Ising sawtooth chain, with J₁, J₂, J₃, J₄ and h

Each cell of an infinite sawtooth chain has spins a and b, each ±1. A prime marks a spin of the previous cell, and a double prime one of the cell before that. The energy is the sum over cells of w = J₁aa′ + J₂(ab + ab′) + J₃aa″ + J₄(ba′ + ab″) − h(a + b). Bound the least energy per cell, E₀, over all sequences, for (J₁, J₂, J₃, J₄, h) = (4, 3, 3, 1, 9), (5, −9, 4, 7, 2) and (−4, 9, 6, −6, 19).

Write a cell (a, b) as U = ++, X = +−, Y = −+ or D = −−. A sequence is a walk v → v′ on 16 states, the last two cells, and w(x) is the cost of appending x. For any function u, u(v′) − u(v) telescopes, so E₀ ≥ min [w + u(v′) − u(v)] over all steps. Any cycle's mean cost is an upper bound, and the best u reaches the minimum mean cycle.

For (4, 3, 3, 1, 9), no step is cheaper than appending U to DD, so E₀ ≥ −4 − 3 − 2 − 18 = −27. Let fₖ(v) = min [w + fₖ₋₁(v′)], with f₀ = 0, be the least cost of k steps from v.

v | w(U) | w(X) | w(Y) | w(D) | f₁ | f₂ | f₃ | f₄ | f₅
UU | −3 | 7 | −13 | 9 | −13 | −26 | −39 | −48 | −61
UX | −9 | 1 | −7 | 15 | −9 | −22 | −33 | −46 | −57
UY | −13 | 1 | −7 | 19 | −13 | −26 | −35 | −48 | −61
UD | −19 | −5 | −1 | 25 | −19 | −30 | −43 | −56 | −69
XU | −5 | 5 | −11 | 11 | −11 | −24 | −37 | −46 | −59
XX | −11 | −1 | −5 | 17 | −11 | −22 | −35 | −48 | −57
XY | −15 | −1 | −5 | 21 | −15 | −24 | −37 | −50 | −63
XD | −21 | −7 | 1 | 27 | −21 | −32 | −45 | −58 | −71
YU | −9 | 1 | −7 | 15 | −9 | −22 | −35 | −48 | −57
YX | −15 | −5 | −1 | 21 | −15 | −26 | −39 | −52 | −61
YY | −19 | −5 | −1 | 25 | −19 | −28 | −41 | −54 | −67
YD | −25 | −11 | 5 | 31 | −25 | −36 | −49 | −62 | −75
DU | −11 | −1 | −5 | 17 | −11 | −24 | −37 | −50 | −59
DX | −17 | −7 | 1 | 23 | −17 | −28 | −41 | −54 | −63
DY | −21 | −7 | 1 | 27 | −21 | −30 | −43 | −56 | −69
DD | −27 | −13 | 7 | 33 | −27 | −38 | −51 | −64 | −77

Cutting the walk into free pieces of k steps gives E₀ ≥ min fₖ/k = −27, −19, −17, −16, −77/5. Karp's algorithm finds the cycle (UUYY), which gives E₀ ≤ −12, leaving gaps of 33%, 16%, 11%, 8.9%, 7.6%. Gaps are relative to the full range of the energy per cell, from the minimum to the maximum mean cycle, 45. Take u = min [fₖ + 12k] over k = 0 to 5. Then no excess Δ = w + u(v′) − u(v) + 12 is negative:

v | u | Δ(U) | Δ(X) | Δ(Y) | Δ(D)
UU | −3 | 9 | 22 | 0 | 15
UX | 0 | 2 | 13 | 2 | 16
UY | −2 | 1 | 11 | 0 | 18
UD | −9 | 0 | 10 | 11 | 29
XU | −1 | 5 | 18 | 0 | 15
XX | 0 | 0 | 11 | 4 | 18
XY | −3 | 0 | 10 | 3 | 21
XD | −11 | 0 | 10 | 15 | 33
YU | 0 | 0 | 13 | 3 | 18
YX | −4 | 0 | 11 | 12 | 26
YY | −7 | 0 | 10 | 11 | 29
YD | −15 | 0 | 10 | 23 | 41
DU | −2 | 0 | 13 | 7 | 22
DX | −6 | 0 | 11 | 16 | 30
DY | −9 | 0 | 10 | 15 | 33
DD | −17 | 0 | 10 | 27 | 45

Δ vanishes along YY → YU → UU → UY → YY, which repeats (UUYY), so E₀ = −J₃ − h = −12. No other cycle ties. A cheapest fault, …(UUYY) UUYUUYY (UUYY)…, pays 1 on UY → YU. Now vary J₄ alone. As E₀ is concave, certificates at the crossings and limits (not shown) prove the whole table.

a ground state | E₀ | range
(UYX) | (6J₄ − 31)/3 | J₄ ≤ −3/2
(UUY) | (2J₄ − 37)/3 | −3/2 ≤ J₄ ≤ 1/2
(UUYY) | −12 | 1/2 ≤ J₄ ≤ 5/2
(UYY) | (−31 − 2J₄)/3 | 5/2 ≤ J₄ ≤ 15/2
(UXD) | (−1 − 6J₄)/3 | J₄ ≥ 15/2

For (5, −9, 4, 7, 2), no step is cheaper than appending U to DY, so E₀ ≥ −5 − 18 − 4 − 14 − 4 = −45.

v | w(U) | w(X) | w(Y) | w(D) | f₁ | f₂ | f₃ | f₄ | f₅ | f₆
UU | 1 | 9 | 9 | −19 | −19 | −32 | −77 | −88 | −113 | −146
UX | 19 | 27 | −9 | −37 | −37 | −56 | −81 | −106 | −125 | −154
UY | −23 | 13 | 5 | 5 | −23 | −34 | −59 | −92 | −107 | −128
UD | −5 | 31 | −13 | −13 | −13 | −58 | −69 | −94 | −127 | −142
XU | −13 | −5 | 23 | −5 | −13 | −42 | −63 | −90 | −111 | −132
XX | 5 | 13 | 5 | −23 | −23 | −42 | −67 | −92 | −111 | −140
XY | −37 | −1 | 19 | 19 | −37 | −48 | −73 | −106 | −121 | −142
XD | −19 | 17 | 1 | 1 | −19 | −44 | −69 | −88 | −117 | −138
YU | −7 | 1 | 17 | −11 | −11 | −36 | −69 | −84 | −105 | −138
YX | 11 | 19 | −1 | −29 | −29 | −48 | −73 | −98 | −117 | −146
YY | −31 | 5 | 13 | 13 | −31 | −42 | −67 | −100 | −115 | −136
YD | −13 | 23 | −5 | −5 | −13 | −50 | −63 | −86 | −119 | −134
DU | −21 | −13 | 31 | 3 | −21 | −50 | −69 | −98 | −119 | −138
DX | −3 | 5 | 13 | −15 | −15 | −34 | −59 | −84 | −103 | −132
DY | −45 | −9 | 27 | 27 | −45 | −56 | −81 | −114 | −129 | −150
DD | −27 | 9 | 9 | 9 | −27 | −48 | −77 | −96 | −125 | −146

So E₀ ≥ min fₖ/k = −45, −29, −27, −57/2, −129/5, −77/3. Karp's algorithm finds the cycle (UXD), which gives E₀ ≤ −23, leaving gaps of 53%, 15%, 9.7%, 13%, 6.8%, 6.5%. Gaps are relative to the full range, 124/3. Take u = min [fₖ + 23k] over k = 0 to 6. Then no excess Δ = w + u(v′) − u(v) + 23 is negative:

v | u | Δ(U) | Δ(X) | Δ(Y) | Δ(D)
UU | −8 | 24 | 24 | 40 | 0
UX | −16 | 58 | 64 | 16 | 0
UY | 0 | 0 | 28 | 20 | 24
UD | −12 | 24 | 66 | 0 | 12
XU | 0 | 2 | 2 | 46 | 6
XX | −2 | 30 | 36 | 16 | 0
XY | −14 | 0 | 28 | 48 | 52
XD | −2 | 0 | 42 | 4 | 16
YU | 0 | 8 | 8 | 40 | 0
YX | −8 | 42 | 48 | 16 | 0
YY | −8 | 0 | 28 | 36 | 40
YD | −4 | 8 | 50 | 0 | 12
DU | −6 | 0 | 0 | 60 | 20
DX | 0 | 20 | 26 | 22 | 6
DY | −22 | 0 | 28 | 64 | 68
DD | −10 | 0 | 42 | 20 | 32

Δ vanishes along XD → DU → UX → XD, which repeats (UXD), so E₀ = (2J₂ − J₁ − J₃ − 6J₄)/3 = −23. The only other such cycle, (UDY), shares no state with it, so there is no residual entropy. Now vary J₂ alone.

a ground state | E₀ | range
(U) | 19 + 2J₂ | J₂ ≤ −31
(UUDY) | J₂ − 12 | −31 ≤ J₂ ≤ −15
(UXD) | (2J₂ − 51)/3 | −15 ≤ J₂ ≤ 9/2
(X) | −5 − 2J₂ | J₂ ≥ 9/2

For (−4, 9, 6, −6, 19), no step is cheaper than appending U to YX, so E₀ ≥ −4 − 6 − 12 − 38 = −60.

v | w(U) | w(X) | w(Y) | w(D) | f₁ | f₂ | f₃ | f₄
UU | −30 | 2 | −20 | 48 | −30 | −60 | −90 | −120
UX | −48 | −16 | −2 | 66 | −48 | −80 | −96 | −142
UY | −10 | −2 | −16 | 28 | −16 | −62 | −94 | −122
UD | −28 | −20 | 2 | 46 | −28 | −68 | −100 | −118
XU | −18 | 14 | −32 | 36 | −32 | −48 | −94 | −126
XX | −36 | −4 | −14 | 54 | −36 | −68 | −84 | −130
XY | 2 | 10 | −28 | 16 | −28 | −50 | −102 | −134
XD | −16 | −8 | −10 | 34 | −16 | −56 | −88 | −106
YU | −42 | −10 | −8 | 60 | −42 | −72 | −102 | −132
YX | −60 | −28 | 10 | 78 | −60 | −92 | −108 | −154
YY | −22 | −14 | −4 | 40 | −22 | −74 | −106 | −124
YD | −40 | −32 | 14 | 58 | −40 | −80 | −112 | −130
DU | −30 | 2 | −20 | 48 | −30 | −60 | −90 | −120
DX | −48 | −16 | −2 | 66 | −48 | −80 | −96 | −142
DY | −10 | −2 | −16 | 28 | −16 | −62 | −94 | −122
DD | −28 | −20 | 2 | 46 | −28 | −68 | −100 | −118

So E₀ ≥ min fₖ/k = −60, −46, −112/3, −77/2. Karp's algorithm finds the cycle (UYX), which gives E₀ ≤ −94/3, leaving gaps of 37%, 19%, 7.8%, 9.3%. Gaps are relative to the full range, 232/3. Take u = min [fₖ + (94/3)k] over k = 0 to 4. Then no excess Δ = w + u(v′) − u(v) + 94/3 is negative:

v | u | Δ(U) | Δ(X) | Δ(Y) | Δ(D)
UU | 0 | 4/3 | 16 | 34/3 | 220/3
UX | −52/3 | 0 | 82/3 | 38 | 344/3
UY | 0 | 32/3 | 0 | 10/3 | 124/3
UD | −6 | 28/3 | 0 | 118/3 | 232/3
XU | −2/3 | 14 | 86/3 | 0 | 62
XX | −16/3 | 0 | 82/3 | 14 | 272/3
XY | −26/3 | 94/3 | 62/3 | 0 | 38
XD | 0 | 46/3 | 6 | 64/3 | 178/3
YU | −32/3 | 0 | 44/3 | 34 | 96
YX | −88/3 | 0 | 82/3 | 62 | 416/3
YY | −12 | 32/3 | 0 | 82/3 | 196/3
YD | −18 | 28/3 | 0 | 190/3 | 304/3
DU | 0 | 4/3 | 16 | 34/3 | 220/3
DX | −52/3 | 0 | 82/3 | 38 | 344/3
DY | 0 | 32/3 | 0 | 10/3 | 124/3
DD | −6 | 28/3 | 0 | 118/3 | 232/3

Δ vanishes along YX → XU → UY → YX, which repeats (UYX), so E₀ = (6J₄ − J₁ − 2J₂ − J₃ − 2h)/3 = −94/3. No other cycle ties. A cheapest fault, …(UYX) UYYX (UYX)…, pays 10/3 on UY → YY. Now vary J₄ alone.

a ground state | E₀ | range
(UYX) | (6J₄ − 58)/3 | J₄ ≤ −31/6
(UYYX) | (2J₄ − 49)/2 | −31/6 ≤ J₄ ≤ −1/2
(UUYY) | −25 | −1/2 ≤ J₄ ≤ 9/2
(X) | −16 − 2J₄ | J₄ ≥ 9/2